Three protons and three neutrons in the 0d5/2 shell with a quadrupole force: bounds on the lowest I = 3, T = 0 level

Three protons and three neutrons occupy one j = 5/2 orbit, a finite basis of 12 states. In MeV,
H = −n₀ − 0.66 n₁ − 0.1 n₂ + 0.41 n₃ + 0.5 n₄ − 0.36 n₅,
where n_J counts the pairs of angular momentum J = 0, …, 5 (isospin 1 for even J, 0 for odd). The pair energies are those of a pure quadrupole–quadrupole attraction, rounded. Bound E, the lowest of the five levels with total spin I = 3 and isospin T = 0.

Bounds are rounded outwards (lower ones down, upper ones up), and the certificate's collected terms down. Gaps and percentages come from the printed numbers.

⟨H⟩ depends only on the mean n_J ≥ 0, so minimizing it under any conditions that every state obeys bounds E from below. There are 6·5/2 = 15 pairs, so E ≥ 15·(−1) = −15. Written as a sum over pairs, T² fixes Y = n₀ + n₂ + n₄ at T(T + 1)/2 + 3·6·4/8 = 9. Likewise I² fixes X = 2 n₁ + 6 n₂ + 12 n₃ + 20 n₄ + 30 n₅ at I(I + 1) + 6·4·j(j + 1) = 12 + 210 = 222. These sum rules give −8.01, at n₀ = 69/10, n₄ = 21/10 and n₅ = 6.

The square of the rank-k multipole operator (k = 2, …, 5) can't be negative. Recoupled into pairs, it is G_k = 6 + 2 Σ R_k(J) n_J ≥ 0, with R_k(J) = −6(−1)^J{5/2 5/2 J; 5/2 5/2 k} (a 6j symbol). The isovector one (k ≥ 1) is G′_k = 18 + 2 (Σ_(J even) − 3 Σ_(J odd)) R_k(J) n_J ≥ 0. The SO(5) quasi-spin Casimir gives n₀ = [(6 − v)(12 − v)/4 + t(t + 1)]/6 at seniority v and reduced isospin t. State counting allows (v, t) = (2, 0), (4, 1) and (6, 0), with n₀ = 5/3, 1 and 0, so n₀ ≤ 5/3.

Of these 10 inequalities the minimum violates five. Each step imposes the violated one that raises the bound most. Only the closest runners-up are named, and bounds come from the unrounded minima.
1. Imposing n₀ ≤ 5/3 gives E ≥ −4.59, at n₀ = 5/3, n₁ = 1/14, n₂ = 22/3 and n₅ = 83/14. In its place, G₅ (which was −7.9) would give −4.61, G′₁ (which was −21) would give −5.07 and G₃ (which was −8.3) would give −6.53.
2. G′₁ = 18 − (70 n₀ − 186 n₁ + 46 n₂ − 66 n₃ − 10 n₄ + 150 n₅)/35 is −20 there. Imposing G′₁ ≥ 0 gives E ≥ −3.18, at n₀ = 5/3, n₁ ≈ 1.634, n₂ = 101/24, n₄ = 25/8 and n₅ ≈ 4.366. In its place, G₅ (which was −2.4) would give −3.79.
Now all 10 hold. For a certificate, subtract the conditions with rounded multipliers, collect terms, and give all 15 pairs the lowest coefficient:
H ≥ H − 0.643 (5/3 − n₀) − 0.0703 G′₁ − 0.887 (Y − 9) − 0.0348 (X − 222)
≥ 13.3715 − 1.1034 n₀ − 1.1032 n₁ − 1.1035 n₂ − 0.1402 n₃ − 1.1031 n₄ − 1.1028 n₅
≥ 13.3715 − 15·1.1035 ≥ −3.19. The unrounded certificate, which isn't printed, proves the stronger −3.18.
Leaving out one group at a time, the linear program falls to −3.79 without the G′_k and to −3.78 without seniority, and can spare the even-rank G_k or the odd-rank G_k.

Trial states in this sector bound E from above. The best I = 3, T = 0 vector in 33 determinants (10 ms), with n_J ≈ 1.00, 1.52, 4.14, 0.98, 3.86, 3.50, gives E ≤ −1.34. (A state of greatest G₂ does as well, to two decimals.) The best vector's excess of 1.85 MeV over −3.19 comes from the certificate's terms (multiplier times value in the unrounded state), led by 0.9633·0.980 for n₃ (51%), 0.0703·6.56 for G′₁ (25%) and 0.643·0.667 for (5/3 − n₀) (23%). The other 1% is rounding and smaller terms.

For O of the form a†a†a† (T1) or a†a†a (T2), the three-body terms of O†O + OO† ≥ 0 cancel, which leaves 25 matrix conditions on the n_J, of size ≤ 6. Step 2 violates 13, above all T2 at rank 3/2 and isospin 3/2. That one implies 36 n₀ + 49 n₁ + 16 n₂ + 133 n₃ + 44 n₄ − 124 n₅ ≥ 0, where step 2 has −196, and this cut alone gives −2.37. With all 25, a minimum (uncertified) has n_J ≈ 1.53, 1.65, 3.41, 0.74, 4.05, 3.61.
conditions | E ≥ | gap | time
sum rules | −8.01 | 295% | <1 ms
linear program | −3.18 | 81% | 1 ms
+ T1 | −2.06 | 32% | 20 ms
+ T2 | −1.94 | 27% | 50 ms
Gaps to the upper bound are shares of the 2.26 MeV of binding below 0.92, the mean energy of all T = 0 states. So −1.94 ≤ E ≤ −1.34 MeV, with the lower bound from the T2 row, whose own certificate isn't printed.

For 6 nucleons and I = 3, each isospin has its own value of Y, and so its own two lower bounds and upper bound:
T | levels | linear program | + T1, T2 | E ≤
0 | 5 | −3.18 | −1.94 | −1.34
1 | 3 | −1.65 | −0.55 | 0.23
2 | 1 | 0.59 | 1.22 | 1.58
This proves that T = 0 lies lowest, by at least 0.79 MeV.